CH₃ torsion in cyclopropyl methyl ketone: the A–E splitting

The CH₃ group of cyclopropyl methyl ketone (SMILES CC(=O)C1CC1), with the dihedral O–C–C–H near 180°, turns about its C–C bond. In cm⁻¹, on 2π-periodic functions,

H = −5.41 d²/dφ² + V, V = 410(1 − cos 3φ)/2 + (1 − cos 6φ)/2.

V was fitted to MP2/def2-TZVP energies along a relaxed scan, and F = 5.41 comes from the reduced moment of inertia; the rounded numbers define H.

H mixes the waves exp(imφ) only within a class of m modulo 3. Let E_A and E_E be the lowest levels for m ≡ 0 and m ≡ 1, and bound δ = E_E − E_A. All claims are about this model, not about experiment.

Bounds, including derived ones, are rounded outwards (lower ones down, upper ones up). Widths, ratios and the difference of two Ritz values come from the printed numbers.

With c = cos 3φ, V = 206 − 205c − c² ≥ 0. The positive function exp(bc) has local energy Hψ/ψ = V + 48.69(bc − b²(1 − c²)). At b = 1.33 that is 119.8723 − 140.2423c + 85.12774c², least at c = 0.824, so by Barta's inequality both levels are at least 62.11.

In plane waves the diagonal is 5.41m² + 205.5, and m is coupled to m ± 3 by −102.5 and to m ± 6 by −0.25. For E_E keep the 5 waves m = −5, −2, 1, 4, 7, whose diagonal entries are 340.75, 227.14, 210.91, 292.06, 470.59. The lowest eigenvector of this block is about (0.223, 0.589, 0.684, 0.357, 0.092), and gives E_E ≤ 69.08.

Since V ≥ 0 and E_E ≤ 69.1, on the omitted waves H − E_E is at least the diagonal matrix 5.41m² − 69.1, which is 277.14 at m = −8, 471.9 at m = 10, 585.51 at m = −11 and 845.19 at m = 13, and larger beyond. Eliminating them (a Schur complement) therefore takes at most Σₘ H_am H_mb/(5.41m² − 69.1) from the block, as a matrix in a and b. The corners lose 102.5²/277.14 + 0.25²/585.51 = 37.910 at m = −5 and 102.5²/471.9 + 0.25²/845.19 = 22.264 at m = 7; the off-diagonal entries beside them lose 0.0925 and 0.0543, and the diagonal loses 0.000226 at m = −2 and 0.000132 at m = 4. With 66.66 subtracted from its diagonal, the lowered block has the positive pivots 236.2, 115.9, 53.42, 27.88, 0.86. So E_E ≥ 66.66.

Keeping more waves of least |m| in each class gives:

waves | E_A | E_E | δ | width/final δ | time
1 | ≤ 205.5 | ≤ 211.0 | no bound | – | 3 ms
3 | [35, 83] | [−37, 86] | [−120, 51] | 18000 | 9 ms
5 | [67.20, 68.58] | [66.66, 69.08] | [−2.0, 1.9] | 410 | 20 ms
7 | [67.701, 67.726] | [67.702, 67.757] | [−0.024, 0.056] | 8.4 | 30 ms
9 | [67.70675, 67.70696] | [67.71625, 67.71681] | [0.00929, 0.01006] | 0.081 | 50 ms
11 | [67.70678601, 67.70678686] | [67.7163468, 67.7163497] | [0.0095599, 0.0095637] | 0.00040 | 70 ms
13 | [67.706786100, 67.706786103] | [67.716347137, 67.716347146] | [0.009561034, 0.009561046] | 1.3×10⁻⁶ | 100 ms

With 1 wave the omitted floor, 48.69 at |m| = 3, is not above the rounded upper bound 205.5, so E_A has no Schur bound. Barta's bound misses E_A by 5.6, or 590 times δ, and the Schur bound overtakes it with 5 waves. The two levels' brackets separate with 9 waves. The difference of two Ritz values is no bound: with 7 waves it is 0.031. For cyclopropyl methyl ketone the splitting is 286.63 to 286.64 MHz, 0.00177 of the free rotor's value 5.41 cm⁻¹.

Changing one thing at a time:

change | waves | E_A | δ | lower end/0.009561034
CD₃ (F = 2.81) | 15 | [49.483, 49.484] | [9.199×10⁻⁵, 9.201×10⁻⁵] | 0.00962
CT₃ (F = 1.94) | 19 | [41.358, 41.359] | [3.179×10⁻⁶, 3.180×10⁻⁶] | 0.000332
cos 6φ term dropped | 13 | [67.443, 67.444] | [0.00964943, 0.00964945] | 1.01
coefficient 410 lowered to 350 | 11 | [62.326, 62.327] | [0.02036, 0.02037] | 2.13
coefficient 410 raised to 470 | 13 | [72.701, 72.702] | [0.004692, 0.004693] | 0.491

Without the term in cos 6φ H is Mathieu's operator with q = 410/48.69 ≈ 8.42062. The deep-well formula 292.14·√(2/π)·q^(3/4)·exp(−4√q) gives 0.01048, which is 1.09 times the certified 0.00964943.

Gaps and ratios use the printed bounds unless stated. Intermediate decimals and uncertified values are each rounded from full precision. The final splitting is the row with 13 waves.